Density-matrix bounds for NCCO as the C1–O bond stretches, (5e, 5o)

The model geometry is planar Cs, with these bond lengths in Å: C1–O 1.17; C1–C2 1.41; C2–N 1.17. Angles: O–C1–C2 138°, N–C2–C1 167°. Dihedral: O–C1–C2–N 180°. From there C1–O is set to r = 1.17, 1.4, 1.7, 2, 2.3 and 2.9 Å, the pieces moving rigidly. At each point H is the Coulomb Hamiltonian of 5 electrons in the 5 natural orbitals of a ²A′ CASSCF/cc-pVDZ solution, with 11 inner orbitals (10 a′, 1 a″) kept full. This finite model is defined by its integrals in double precision, and its lower bounds say nothing about the continuum.

Orbitals at 1.17 Å (Cs labels; main atomic weights):
1 (a′): σ(C1–O); O 2p 64%, C1 2p 21%
2 (a″): π(C1–O); O 2p 65%, C1 2p 33%
3 (a′): in-plane π*(C1–O); C1 2p 52%, C1 2s 18%
4 (a″): π*(C1–O); C1 2p 59%, O 2p 33%
5 (a′): σ*(C1–O); C1 2p 27%, C1 2s 25%, O 2p 21%, non-valence 11%

E(r) is H's lowest doublet eigenvalue, in millihartree (mEh) from −204.973 hartree. The correlation energy will mean its depth below Φ, the high-spin determinant of these orbitals with most weight in that state. How do the lower bounds hold up along this path, and what do they prove about its shape?

Energy bounds are rounded outwards (lower ones down, upper ones up). The gaps and percentages that follow come from the printed numbers, and are rounded up where marked ≤.

⟨H⟩ is linear in the one- and two-electron density matrices (the moments), so its minimum under conditions that every state obeys is a lower bound, here certified in interval arithmetic. The minimizing moments are called the optimum. With annihilators a, occupations n = a†a and their total N, ⟨B†B⟩ ≥ 0 for any linear combination B of monomials aa (D), a†a† (Q) or a†a (G). For aaa (T1) or a†aa (T2), the three-electron terms cancel in ⟨B†B + BB†⟩ ≥ 0. With S_z = S = 1/2, the sum rules are ⟨X(N↑ − 3)⟩ = ⟨X(N↓ − 2)⟩ = ⟨XS₊⟩ = 0 for X = 1 or a†a.

Full CI gives the trial state Ψ (²A′), which is numerically exact, so the gaps below are the lower bounds' own slack.
r | natural occupations | weight of Φ | correlation energy | E ≤
1.17 Å | 1.98 1.94 1.00 0.06 0.02 | 0.96 | 70.4 | −70.177
1.4 Å | 1.96 1.86 1.00 0.14 0.04 | 0.91 | 109 | −23.341
1.7 Å | 1.89 1.66 1.00 0.34 0.11 | 0.76 | 176 | 71.658
2 Å | 1.74 1.38 1.00 0.62 0.25 | 0.55 | 259 | 132.297
2.3 Å | 1.53 1.17 1.00 0.82 0.47 | 0.38 | 341 | 159.414
2.9 Å | 1.94 1.04 1.00 0.96 0.06 | 0.38 | 280 | 149.725
At 2 Å, 2.3 Å and 2.9 Å, Φ is a poor reference. It may lie well above the Hartree–Fock determinant, which would make the relative gaps there look smaller.

Lower bounds, with each gap as a share of the correlation energy:
r | DQ | DQG | DQG+T1 | DQG+T1+T2
1.17 Å | −215.0 (206%) | −71.898 (2.4%) | −70.845 (0.95%) | −70.206 (0.041%)
1.4 Å | −274 (230%) | −27.93 (4.2%) | −25.214 (1.7%) | −23.676 (0.31%)
1.7 Å | −362 (246%) | 62.06 (5.5%) | 67.88 (2.1%) | 70.448 (0.69%)
2 Å | −465 (231%) | 123.30 (3.5%) | 128.69 (1.4%) | 130.771 (0.59%)
2.3 Å | −542 (206%) | 151.55 (2.3%) | 157.24 (0.64%) | 158.306 (0.32%)
2.9 Å | −576 (259%) | 146.30 (1.2%) | 149.693 (0.011%) | 149.723 (≤ 0.00072%)
mean seconds | 0.1 | 0.2 | 0.3 | 1.2

Next is the DQG optimum, uncertified. An eigenvalue is the least value of a condition's mean square over B with coefficients of norm 1 (– if above −10⁻⁵).
r | DQG gap | largest difference from Ψ's occupations | T1 eigenvalue | T2 eigenvalue | gap closed by T1
1.17 Å | 1.721 | 0.0040 | −0.0017 | −0.0025 | 61%
1.4 Å | 4.589 | 0.012 | −0.0053 | −0.0087 | 59%
1.7 Å | 9.598 | 0.011 | −0.016 | −0.026 | 61%
2 Å | 8.997 | 0.040 | −0.038 | −0.054 | 60%
2.3 Å | 7.864 | 0.056 | −0.079 | −0.11 | 72%
2.9 Å | 3.425 | 0.021 | −0.029 | −0.035 | 99.1%

At 1.17 Å, Ψ has the leading weights |22100⟩ 0.961, |20120⟩ 0.023, |11111⟩ 0.010 (digits are occupations of that point's natural orbitals, in order). The DQG optimum violates T2, for example on orbitals 1 [σ(C1–O)], 4 [π*(C1–O)] and 5 [σ*(C1–O)]. Take B₁ = a†₄↑a₄↓a₁↓ and B₂ = a†₅↑a₅↓a₁↓ (braces are anticommutators).
rounded mean of | Ψ | DQG
{B₁†, B₁} = n₁↓(1−n₄↑)n₄↓ + (1−n₁↓)n₄↑(1−n₄↓) = n₄↑ − n₁↓n₄↑ + n₁↓n₄↓ − n₄↑n₄↓ | 0.0069 | 0.0072
{B₂†, B₂} = n₁↓(1−n₅↑)n₅↓ + (1−n₁↓)n₅↑(1−n₅↓) | 0.0008 | 0.0003
{B₁†, B₂} = [n₁↓ + (1−n₁↓)]a†₄↓a†₅↑a₅↓a₄↑ = a†₄↓a†₅↑a₅↓a₄↑ | −0.0022 | −0.0027
In the last column the cross term's size exceeds the Cauchy–Schwarz limit √(0.0072×0.0003) = 0.0015. For B = B₁ + 2B₂, ⟨B†B + BB†⟩ = 0.0072 + 4×0.0003 − 4×0.0027 = −0.0024, against 0.0013 in Ψ. Alone, this 2×2 block gives E ≥ −71.867, closing 1.8% of the gap.

That optimum also violates T1, for example on orbitals 1 [σ(C1–O)], 2 [π(C1–O)] and 5 [σ*(C1–O)]. Take B₁ = a₅↓a₂↓a₁↑ and B₂ = a₅↓a₂↑a₁↓.
rounded mean of | Ψ | DQG
{B₁†, B₁} = n₁↑n₂↓n₅↓ + (1−n₁↑)(1−n₂↓)(1−n₅↓) = 1 − n₁↑ − n₂↓ − n₅↓ + n₁↑n₂↓ + n₁↑n₅↓ + n₂↓n₅↓ | 0.0067 | 0.0063
{B₂†, B₂} = n₁↓n₂↑n₅↓ + (1−n₁↓)(1−n₂↑)(1−n₅↓) | 0.0009 | 0.0005
{B₁†, B₂} = [n₅↓ + (1−n₅↓)]a†₁↑a†₂↓a₂↑a₁↓ = a†₁↑a†₂↓a₂↑a₁↓ | −0.0023 | −0.0027
In the last column the cross term's size exceeds the Cauchy–Schwarz limit √(0.0063×0.0005) = 0.0018. For B = B₁ + 2B₂, ⟨B†B + BB†⟩ = 0.0063 + 4×0.0005 − 4×0.0027 = −0.0025, against 0.0011 in Ψ. Alone, this 2×2 block gives E ≥ −71.884, closing 0.8% of the gap.

At 1.7 Å, where the DQG gap is largest in mEh, Ψ has the leading weights |22100⟩ 0.757, |20120⟩ 0.112, |21110⟩ 0.053. The DQG optimum violates T1, for example on orbitals 1 [σ(C1–O)], 2 [π(C1–O)], 4 [π*(C1–O)] and 5 [σ*(C1–O)]. Take B₁ = a₄↑a₂↓a₂↑ and B₂ = a₅↓a₂↑a₁↑.
rounded mean of | Ψ | DQG
{B₁†, B₁} = n₂↑n₂↓n₄↑ + (1−n₂↑)(1−n₂↓)(1−n₄↑) = 1 − n₂↑ − n₂↓ − n₄↑ + n₂↑n₂↓ + n₂↑n₄↑ + n₂↓n₄↑ | 0.002 | 0.002
{B₂†, B₂} = n₁↑n₂↑n₅↓ + (1−n₁↑)(1−n₂↑)(1−n₅↓) | 0.006 | 0.000
{B₁†, B₂} = −[n₂↑ + (1−n₂↑)]a†₂↓a†₄↑a₅↓a₁↑ = −a†₂↓a†₄↑a₅↓a₁↑ | 0.001 | 0.006
In the last column B₂ has a mean square of about zero, which by Cauchy–Schwarz leaves no room for such a cross term. For B = B₁ − B₂, ⟨B†B + BB†⟩ = 0.002 + 0.000 − 2×0.006 = −0.010, against 0.006 in Ψ. Alone, this 2×2 block gives E ≥ 62.18, closing 1.3% of the gap.

That optimum also violates T2, for example on orbitals 1 [σ(C1–O)], 4 [π*(C1–O)] and 5 [σ*(C1–O)]. Take B₁ = a†₄↓a₅↓a₁↓ and B₂ = a†₄↑a₅↓a₁↑.
rounded mean of | Ψ | DQG
{B₁†, B₁} = n₁↓(1−n₄↓)n₅↓ + (1−n₁↓)n₄↓(1−n₅↓) = n₄↓ − n₁↓n₄↓ + n₁↓n₅↓ − n₄↓n₅↓ | 0.0134 | 0.0049
{B₂†, B₂} = n₁↑(1−n₄↑)n₅↓ + (1−n₁↑)n₄↑(1−n₅↓) | 0.0082 | 0.0032
{B₁†, B₂} = −[n₅↓ + (1−n₅↓)]a†₁↓a†₄↑a₄↓a₁↑ = −a†₁↓a†₄↑a₄↓a₁↑ | −0.0045 | −0.0075
In the last column the cross term's size exceeds the Cauchy–Schwarz limit √(0.0049×0.0032) = 0.0040. For B = B₁ + B₂, ⟨B†B + BB†⟩ = 0.0049 + 0.0032 − 2×0.0075 = −0.0069, against 0.0126 in Ψ. Alone, this 2×2 block gives E ≥ 62.11, closing 0.5% of the gap.

At 2.9 Å, Ψ has the leading weights |22100⟩ 0.382, |20120⟩ 0.347, |21110⟩ 0.239. The DQG optimum violates T2, for example on orbitals 1 [on C1], 2 [π(C1–O)], 4 [π*(C1–O)] and 5 [C1 2p]. Take B₁ = a†₄↑a₅↑a₁↑ and B₂ = a†₂↓a₅↓a₁↑.
rounded mean of | Ψ | DQG
{B₁†, B₁} = n₁↑(1−n₄↑)n₅↑ + (1−n₁↑)n₄↑(1−n₅↑) = n₄↑ − n₁↑n₄↑ + n₁↑n₅↑ − n₄↑n₅↑ | 0.000 | 0.001
{B₂†, B₂} = n₁↑(1−n₂↓)n₅↓ + (1−n₁↑)n₂↓(1−n₅↓) | 0.000 | 0.000
{B₁†, B₂} = −[n₁↑ + (1−n₁↑)]a†₂↓a†₅↑a₅↓a₄↑ = −a†₂↓a†₅↑a₅↓a₄↑ | 0.000 | −0.016
In the last column B₂ has a mean square of about zero, which by Cauchy–Schwarz leaves no room for such a cross term. For B = B₁ + B₂, ⟨B†B + BB†⟩ = 0.001 + 0.000 − 2×0.016 = −0.031, against 0.000 in Ψ. Alone, this 2×2 block, the better of two tried, gives E ≥ 146.94, closing 19% of the gap.

One point's lower bound and another's upper bound enclose E(2.9 Å) − E(1.17 Å), which the trial energies put at 219.902.
conditions | at least | at most | width over that
DQG | 146.30 − (−70.177) = 216.477 | 149.725 − (−71.898) = 221.623 | 2.3%
DQG+T1 | 149.693 − (−70.177) = 219.87 | 149.725 − (−70.845) = 220.57 | 0.32%
DQG+T1+T2 | 149.723 − (−70.177) = 219.9 | 149.725 − (−70.206) = 219.931 | 0.014%
DQG proves that 1.17 Å is the lowest of these points in this orbital space, whereas DQ cannot rule out 1.4 Å, 1.7 Å, 2 Å, 2.3 Å or 2.9 Å.